At which order in the interaction does each density-matrix bound fail? Chlorobenzene (C₆H₅Cl), (8e, 8o)

The model geometry is planar C2v, with these bond lengths in Å: C1–Cl 1.73; C1–C2, C1–C6 1.39; C2–C3, C5–C6 1.38; C3–C4, C4–C5 1.38; C2–H1, C6–H5 1.08; C3–H2, C5–H4 1.08; C4–H3 1.08. Angles: C6–C1–C2 121°, C3–C2–C1 119°, H1–C2–C1 120°, H2–C3–C2 119°. H is the Coulomb Hamiltonian of 8 electrons in the 8 active orbitals of a ¹A₁ CASSCF/6-31G solution, with 25 inner orbitals (14 a₁, 2 b₁, 9 b₂) kept full. The orbitals listed are the canonical Hartree–Fock orbitals of this H. This finite model is defined by its integrals in double precision, and its lower bounds say nothing about the continuum.

Orbitals (C2v labels; main atomic weights):
1 (a₁): σ(C4–H3); H3 1s 43%, C4 2p 41%
2 (b₁): π(C–C); C2/C6 2p 34%, C3/C5 2p 33%, C1 2p 17%
3 (a₂): π(C2–C3, C5–C6); C2/C6 2p 51%, C3/C5 2p 49%
4 (b₁): π(C–C); C4 2p 34%, C1 2p 32%, C3/C5 2p 17%
5 (a₂): π*(C2–C3, C5–C6); C3/C5 2p 51%, C2/C6 2p 49%
6 (b₁): π*(C–C); C1 2p 33%, C4 2p 32%, C2/C6 2p 19%
7 (b₁): π*(C–C); C3/C5 2p 35%, C2/C6 2p 32%, C4 2p 19%
8 (a₁): σ*(C4–H3); H3 1s 55%, C4 2p 26%

The determinant Φ with occupations |22220000⟩ lies at −689.4969 hartree. E is H's lowest singlet eigenvalue, in millihartree (mEh) from there, and −E will be called the correlation energy. Now let F be Φ's Fock operator and H(λ) = F + λ(H − F), with integrals again in double precision. E(λ) is its lowest singlet eigenvalue minus ⟨Φ|H(λ)|Φ⟩. How do the lower bounds on E(λ)/λ² depend on λ?

Energy bounds are rounded outwards (lower ones down, upper ones up). The gaps and percentages that follow come from the printed numbers.

⟨H⟩ is linear in the one- and two-electron density matrices (the moments), so its minimum under conditions that every state obeys is a lower bound, here certified in interval arithmetic. The minimizing moments are called the optimum. With annihilators a, occupations n = a†a and their total N, ⟨B†B⟩ ≥ 0 for any linear combination B of monomials aa (D), a†a† (Q) or a†a (G). For aaa (T1) or a†aa (T2), the three-electron terms cancel in ⟨B†B + BB†⟩ ≥ 0. The moments are spin-invariant, and obey the sum rules ⟨X(N − 8)⟩ = ⟨XS_z⟩ = 0 for X = 1 or a†a.

The orbital energies are −676, −524, −355, −353, 168, 169, 418, 708 mEh. As λ → 0, E/λ² tends to the MP2 energy. In it, moving electrons i,j → a,b gives −c(x² + y² − xy)/Δ, with the repulsion integrals x = (i,a|j,b) and y = (i,b|j,a), the rise Δ in orbital energies, and c = 1, 2 or 4 orderings of the indices. The largest terms are:
3,4 → 5,6: (3,5|4,6) = −14 and (3,6|4,5) = 44, so −4×(14² + 44² + 14×44)/1045 = −10.5
1,1 → 8,8: (1,8|1,8) = 168, so −168²/2768 = −10.2
4,4 → 6,6: (4,6|4,6) = 82, so −82²/1044 = −6.4
3,3 → 5,5: (3,5|3,5) = 80, so −80²/1046 = −6.1
2,4 → 6,7: (2,6|4,7) = −46 and (2,7|4,6) = −35, so −4×(46² + 35² − 46×35)/1464 = −4.7
2,3 → 5,7: (2,5|3,7) = −45 and (2,7|3,5) = −34, so −4×(45² + 34² − 45×34)/1465 = −4.5
4,4 → 5,5: (4,5|4,5) = 49, so −49²/1042 = −2.3
From unrounded integrals, all terms add up to −57.68 (uncertified).

Bounds on E/λ², from above by the numerically exact full-CI state Ψ, with each gap as a share of that correlation energy. Pauli caps each spin orbital at one electron, and – was not solved. At λ = 2, the lowest state is no longer one that resembles Φ.
λ | weight of Φ | upper | D+Pauli | DQ | DG | DQG | DQG+T1 | DQG+T1+T2
1/32 | 0.99996 | −58.314 | −64219 (110026%) | −230.6 (295%) | −69.11 (19%) | −66.20 (14%) | −59.630 (2.3%) | –
1/16 | 0.99983 | −58.964 | −32353 (54769%) | −229.4 (289%) | −69.97 (19%) | −66.95 (14%) | −60.272 (2.2%) | –
1/8 | 0.9993 | −60.3235 | −16421 (27122%) | −227.6 (277%) | −71.75 (19%) | −68.56 (14%) | −61.625 (2.2%) | −60.3258 (0.0038%)
1/4 | 0.9968 | −63.3087 | −8460 (13263%) | −225.3 (256%) | −75.69 (20%) | −72.22 (14%) | −64.656 (2.1%) | −63.3201 (0.018%)
1/2 | 0.9836 | −70.6763 | −4494 (6259%) | −228.4 (223%) | −85.52 (21%) | −81.50 (15%) | −72.397 (2.4%) | −70.7466 (0.099%)
1 | 0.872 | −96.204 | −2547 (2547%) | −821 (753%) | −116.8 (21%) | −112.13 (17%) | −100.22 (4.2%) | −96.840 (0.66%)
2 | 0.002 | −232.850 | −1584 (580%) | −1253 (438%) | −240.52 (3.3%) | −238.44 (2.4%) | −233.927 (0.46%) | −233.208 (0.15%)
−1/2 | 0.9920 | −49.5151 | −6790 (13613%) | −298 (502%) | −58.56 (18%) | −56.92 (15%) | −51.331 (3.7%) | −49.5499 (0.070%)
−1 | 0.975 | −43.7744 | −3883 (8770%) | −1032 (2258%) | −53.84 (23%) | −51.76 (18%) | −46.40 (6.0%) | −43.9399 (0.38%)
seconds at λ = 1 | – | – | 0.05 | 0.06 | 0.08 | 0.1 | 0.2 | 1.4

If a gap in E goes as λᵖ, then doubling λ multiplies the gap in E/λ² by 2ᵖ⁻².
conditions | λ | p
D+Pauli | 1/32 to 1/16 | 2 + log₂(32294.036/64160.686) = 1.0
DQ | 1/32 to 1/16 | 2 + log₂(170.436/172.286) = 2.0
DG | 1/32 to 1/16 | 2 + log₂(11.006/10.796) = 2.0
DQG | 1/32 to 1/16 | 2 + log₂(7.986/7.886) = 2.0
DQG+T1 | 1/32 to 1/16 | 2 + log₂(1.308/1.316) = 2.0
DQG+T1+T2 | 1/8 to 1/4 | 2 + log₂(0.0114/0.0023) = 4.3
To judge by these couplings: D+Pauli fails already at first order; DQ, DG, DQG and DQG+T1 get the second-order (MP2) term wrong; DQG+T1+T2 has an error that falls much faster than λ².

An eigenvalue is the least value of a condition's mean square over B with coefficients of norm 1. These are uncertified, like the moments below (– if above −10⁻⁵).
λ | 1/8 | 1/4 | 1/2 | 1 | 2 | −1/2 | −1
G at the DQ optimum | −0.010 | −0.037 | −0.12 | −3.0 | −3.0 | −0.19 | −2.5
T1 at the DQG optimum | −0.00010 | −0.00047 | −0.0024 | −0.014 | −0.16 | −0.00098 | −0.0029
T2 at the DQG optimum | −0.00024 | −0.0010 | −0.0049 | −0.020 | −0.23 | −0.0020 | −0.0045

At λ = 1/4, the DQ optimum violates G, for example on orbitals 5 [π*(C2–C3, C5–C6)] and 6 [π*(C–C)]. Take B₁ = a†₆↑a₅↓ and B₂ = a†₅↑a₆↓.
rounded mean of | Ψ | DQ
B₁†B₁ = n₅↓(1−n₆↑) = n₅↓ − n₅↓n₆↑ | 0.0010 | −0.0001
B₂†B₂ = (1−n₅↑)n₆↓ = n₆↓ − n₅↑n₆↓ | 0.0011 | −0.0001
B₁†B₂ = a†₅↓a₆↑a†₅↑a₆↓ = −a†₅↑a†₅↓a₆↓a₆↑ | −0.0006 | −0.0032
The last column's −0.0001 for B₁ is already impossible, and the cross term makes it worse. For B = B₁ + B₂, ⟨B†B⟩ = −0.0001 − 0.0001 − 2×0.0032 = −0.0066, against 0.0009 in Ψ.

At λ = 1/4, the DQG optimum violates T1, for example on orbitals 2 [π(C–C)], 5 [π*(C2–C3, C5–C6)] and 6 [π*(C–C)]. Take B₁ = a₆↓a₆↑a₂↑ and B₂ = a₅↓a₅↑a₂↑ (braces are anticommutators).
rounded mean of | Ψ | DQG
{B₁†, B₁} = n₂↑n₆↑n₆↓ + (1−n₂↑)(1−n₆↑)(1−n₆↓) = 1 − n₂↑ − n₆↑ − n₆↓ + n₂↑n₆↑ + n₂↑n₆↓ + n₆↑n₆↓ | 0.00088 | 0.00035
{B₂†, B₂} = n₂↑n₅↑n₅↓ + (1−n₂↑)(1−n₅↑)(1−n₅↓) | 0.00087 | 0.00032
{B₁†, B₂} = [n₂↑ + (1−n₂↑)]a†₆↑a†₆↓a₅↓a₅↑ = a†₆↑a†₆↓a₅↓a₅↑ | 0.00059 | 0.00055
In the last column the cross term's size exceeds the Cauchy–Schwarz limit √(0.00035×0.00032) = 0.00033. For B = B₁ − B₂, ⟨B†B + BB†⟩ = 0.00035 + 0.00032 − 2×0.00055 = −0.00043, against 0.00057 in Ψ.

At λ = 1/4, the DQG optimum violates T2, for example on orbitals 3 [π(C2–C3, C5–C6)], 4 [π(C–C)], 5 [π*(C2–C3, C5–C6)] and 6, 7 [π*(C–C)]. Take B₁ = a†₆↓a₇↑a₄↑ and B₂ = a†₅↓a₇↑a₃↑.
rounded mean of | Ψ | DQG
{B₁†, B₁} = n₄↑(1−n₆↓)n₇↑ + (1−n₄↑)n₆↓(1−n₇↑) = n₆↓ − n₄↑n₆↓ + n₄↑n₇↑ − n₆↓n₇↑ | 0.00088 | 0.00036
{B₂†, B₂} = n₃↑(1−n₅↓)n₇↑ + (1−n₃↑)n₅↓(1−n₇↑) | 0.00088 | 0.00036
{B₁†, B₂} = −[n₇↑ + (1−n₇↑)]a†₄↑a†₅↓a₆↓a₃↑ = −a†₄↑a†₅↓a₆↓a₃↑ | 0.00063 | 0.00066
In the last column the cross term's size exceeds the Cauchy–Schwarz limit √(0.00036×0.00036) = 0.00036. For B = B₁ − B₂, ⟨B†B + BB†⟩ = 0.00036 + 0.00036 − 2×0.00066 = −0.00060, against 0.00050 in Ψ.

At λ = 2, the DQ optimum violates G, for example on orbitals 1 [σ(C4–H3)] and 2, 4 [π(C–C)]. Take B₁ = a†₁↑a₄↑ and B₂ = a†₁↑a₂↑.
rounded mean of | Ψ | DQ
B₁†B₁ = (1−n₁↑)n₄↑ = n₄↑ − n₁↑n₄↑ | 0.073 | −0.158
B₂†B₂ = (1−n₁↑)n₂↑ = n₂↑ − n₁↑n₂↑ | 0.087 | −0.244
B₁†B₂ = (1 − n₁↑)a†₄↑a₂↑ | −0.001 | 0.699
The last column's −0.244 for B₂ is already impossible, and the cross term makes it worse. For B = B₁ − B₂, ⟨B†B⟩ = −0.158 − 0.244 − 2×0.699 = −1.800, against 0.162 in Ψ.

At λ = −1, the DG optimum violates Q, for example on orbitals 3 [π(C2–C3, C5–C6)], 4 [π(C–C)], 5 [π*(C2–C3, C5–C6)] and 6 [π*(C–C)]. Take B₁ = a†₅↑a†₅↓, B₂ = a†₆↑a†₆↓, B₃ = a†₄↑a†₄↓ and B₄ = a†₃↑a†₃↓.
rounded mean of | Ψ | DG
B₁†B₁ = (1−n₅↑)(1−n₅↓) = 1 − n₅↑ − n₅↓ + n₅↑n₅↓ | 0.9867 | 0.9848
B₂†B₂ = (1−n₆↑)(1−n₆↓) = 1 − n₆↑ − n₆↓ + n₆↑n₆↓ | 0.9856 | 0.9836
B₃†B₃ = (1−n₄↑)(1−n₄↓) = 1 − n₄↑ − n₄↓ + n₄↑n₄↓ | 0.0060 | 0.0058
B₄†B₄ = (1−n₃↑)(1−n₃↓) = 1 − n₃↑ − n₃↓ + n₃↑n₃↓ | 0.0056 | 0.0055
B₁†B₂ = a₅↓a₅↑a†₆↑a†₆↓ = a†₆↑a†₆↓a₅↓a₅↑ | 0.0056 | 0.0065
B₁†B₃ = a₅↓a₅↑a†₄↑a†₄↓ = a†₄↑a†₄↓a₅↓a₅↑ | 0.0433 | 0.0572
B₁†B₄ = a₅↓a₅↑a†₃↑a†₃↓ = a†₃↑a†₃↓a₅↓a₅↑ | 0.0543 | 0.0588
B₂†B₃ = a₆↓a₆↑a†₄↑a†₄↓ = a†₄↑a†₄↓a₆↓a₆↑ | 0.0563 | 0.0570
B₂†B₄ = a₆↓a₆↑a†₃↑a†₃↓ = a†₃↑a†₃↓a₆↓a₆↑ | 0.0431 | 0.0542
B₃†B₄ = a₄↓a₄↑a†₃↑a†₃↓ = a†₃↑a†₃↓a₄↓a₄↑ | 0.0055 | 0.0033
For B = B₁ + B₂ − 7B₃ − 7B₄, the last column gives ⟨B†B⟩ = 0.9848 + 0.9836 + 49×0.0058 + 49×0.0055 + 2×0.0065 − 14×0.0572 − 14×0.0588 − 14×0.0570 − 14×0.0542 + 98×0.0033 = −0.3223, against 0.3329 in Ψ.

The DQ gap is 35 times the DG gap with repulsion (λ = 1), and 98 times it with attraction (λ = −1).